32 particles with the Coulomb repulsion 1/r in a periodic 3D cell

32 identical classical particles lie in a periodic cell of volume 32, which is a 2 : 2 : 1 box. They and their images interact by v(r) = 1/r, in a uniform neutralizing background. Enclose e₀, the least value of the energy per particle e.

Bounds are rounded outwards (lower ones down, upper ones up). Gaps come from the printed bounds.

The edges are 4, 4, 2, and the wave exp(2πik·x) with indices (n₁ n₂ n₃) has k² = q/16, where q = n₁² + n₂² + 4n₃². Take Ewald's split v = s + w with s = erfc(√π r)/r, and let a hat denote the Fourier transform. Then e = b + ½ Σ s(r) + ½ Σ m ŵ(k). The first sum is over a particle's partners and images, averaged over particles, and the second over k ≠ 0, with m = |Σ exp(2πik·x)|²/1024. The constant is b = [−ŝ(0) − w(0)]/2 = −1.5. Both sums are nonnegative, and a particle's own images give 2.68×10⁻⁷, so e₀ ≥ −1.5000.

A Bravais lattice fits if its reciprocal basis has integer indices with determinant ±32. The best found are:
basis | q | first three r (partners) | ½ Σ s | ½ Σ m ŵ | e, at most
(3 −2 1) (4 2 0) (1 −4 −1) | 17, 20, 21 | 1.038 (2), 1.097 (2), 1.118 (2) | 0.02769 | 0.03073 | −1.4415
(1 4 0) (0 2 −2) (4 1 −1) | 17, 20, 21 | 1.038 (2), 1.07 (2), 1.118 (2) | 0.0279 | 0.0307 | −1.4414
(4 0 0) (2 4 0) (1 2 2) | 16, 20, 21 | 1 (2), 1.118 (6), 1.225 (4) | 0.02954 | 0.03287 | −1.4375
(0 4 0) (4 −2 0) (2 0 2) | 16, 20, 20 | 1 (2), 1.118 (4), 1.146 (4) | 0.02953 | 0.03288 | −1.4375
The best of 304 numerical descents is lower by 0.0015. A particle's nearest partners average 2 at 1.07, 2 at 1.09, 2 at 1.12, 4 at 1.15 and 2 at 1.18, and its verified energy gives e₀ ≤ −1.4430.

Following Delsarte and Yudin, move a function g(x) = Σ g_k cos(2πk·x)/32 from the first sum to the second. Both stay nonnegative if g lies below s summed over images and g_k ≥ −ŵ(k), and the bound rises by [g₀ − g(0)]/2. Linear programs find g, and Taylor bounds on boxes prove the inequality. Gaps are relative to the 0.0570 between b and the upper bound. Unused waves have g_k = 0, so their ½ Σ m ŵ is dropped, which is listed for the best trial on the same scale. The relaxed (dual) optimum can give an unused wave an impossible m ≤ −0.002, and the first with k² < 5.5 is named.
q up to | waves | lower bound | gap | dropped | violated | seconds
5 | 30 | −1.4951 | 91% | 53% | m(1 1 1) = −0.38 | 0.3
10 | 78 | −1.4816 | 68% | 53% | m(2 2 1) = −0.37 | 0.5
18 | 168 | −1.4758 | 58% | 38% | m(3 1 2) = −0.033 | 1.1
38 | 494 | −1.4469 | 6.8% | under 0.1% | m(2 0 3) = −0.040 | 1.7
58 | 950 | −1.4457 | 4.7% | under 0.1% | m(5 0 3) = −0.023 | 6.2
78 | 1472 | −1.4457 | 4.7% | under 0.1% | m(4 0 4) = −0.020 | 10
So −1.4457 ≤ e₀ ≤ −1.4430.

Some waves of the best certificate, with m averaged over those related by symmetry (uncertified; 0 means zero within the solvers' tolerance):
indices | number | q | k | ŵ | ŵ + g_k | m, relaxed | m, trial
(1 0 0) | 4 | 1 | 0.250 | 4.19 | 4.20 | 0 | 0
(1 1 0) | 4 | 2 | 0.354 | 1.72 | 1.73 | 0 | 0
(0 0 1) | 2 | 4 | 0.500 | 0.581 | 0.571 | 0 | 0
(2 2 1) | 8 | 12 | 0.866 | 0.0402 | 0.0216 | 0 | 0
(3 0 1) | 8 | 13 | 0.901 | 0.0305 | 0.0128 | 0 | 0
(3 2 0) | 8 | 13 | 0.901 | 0.0305 | 0.0139 | 0 | 0
(3 1 1) | 16 | 14 | 0.935 | 0.0233 | 0.00776 | 0 | 0
(0 0 2) | 2 | 16 | 1.000 | 0.0138 | 0 | 0.25 | 0.12
(4 0 0) | 4 | 16 | 1.000 | 0.0138 | 0.0018 | 0 | 0
(1 0 2) | 8 | 17 | 1.031 | 0.0106 | 7.0×10⁻⁵ | 0 | 0
(3 2 1) | 16 | 17 | 1.031 | 0.0106 | 0.00057 | 0 | 0.083
(4 1 0) | 8 | 17 | 1.031 | 0.0106 | 0.00061 | 0 | 0
(1 1 2) | 8 | 18 | 1.061 | 0.00826 | 0.00021 | 0 | 0
(3 3 0) | 4 | 18 | 1.061 | 0.00826 | 0 | 0.14 | 0
(2 0 2) | 8 | 20 | 1.118 | 0.00502 | 0 | 0.054 | 0
(4 0 1) | 8 | 20 | 1.118 | 0.00502 | 0 | 0.15 | 0.34
(4 2 0) | 8 | 20 | 1.118 | 0.00502 | 0 | 0.18 | 0.25
(2 1 2) | 16 | 21 | 1.146 | 0.00393 | 0 | 0.13 | 0.22
(4 1 1) | 16 | 21 | 1.146 | 0.00393 | 0 | 0.22 | 0
(3 3 1) | 8 | 22 | 1.173 | 0.00308 | 0 | 0.20 | 0
Over all waves, and from unrounded values, the trial's ½ Σ (ŵ + g_k) m is 36% of the gap, with 15% from (3 2 1), and its pairs' s − g is the rest.

The infinite bcc crystal has e = −1.4442. That lies within the enclosure, so no frustration is proved.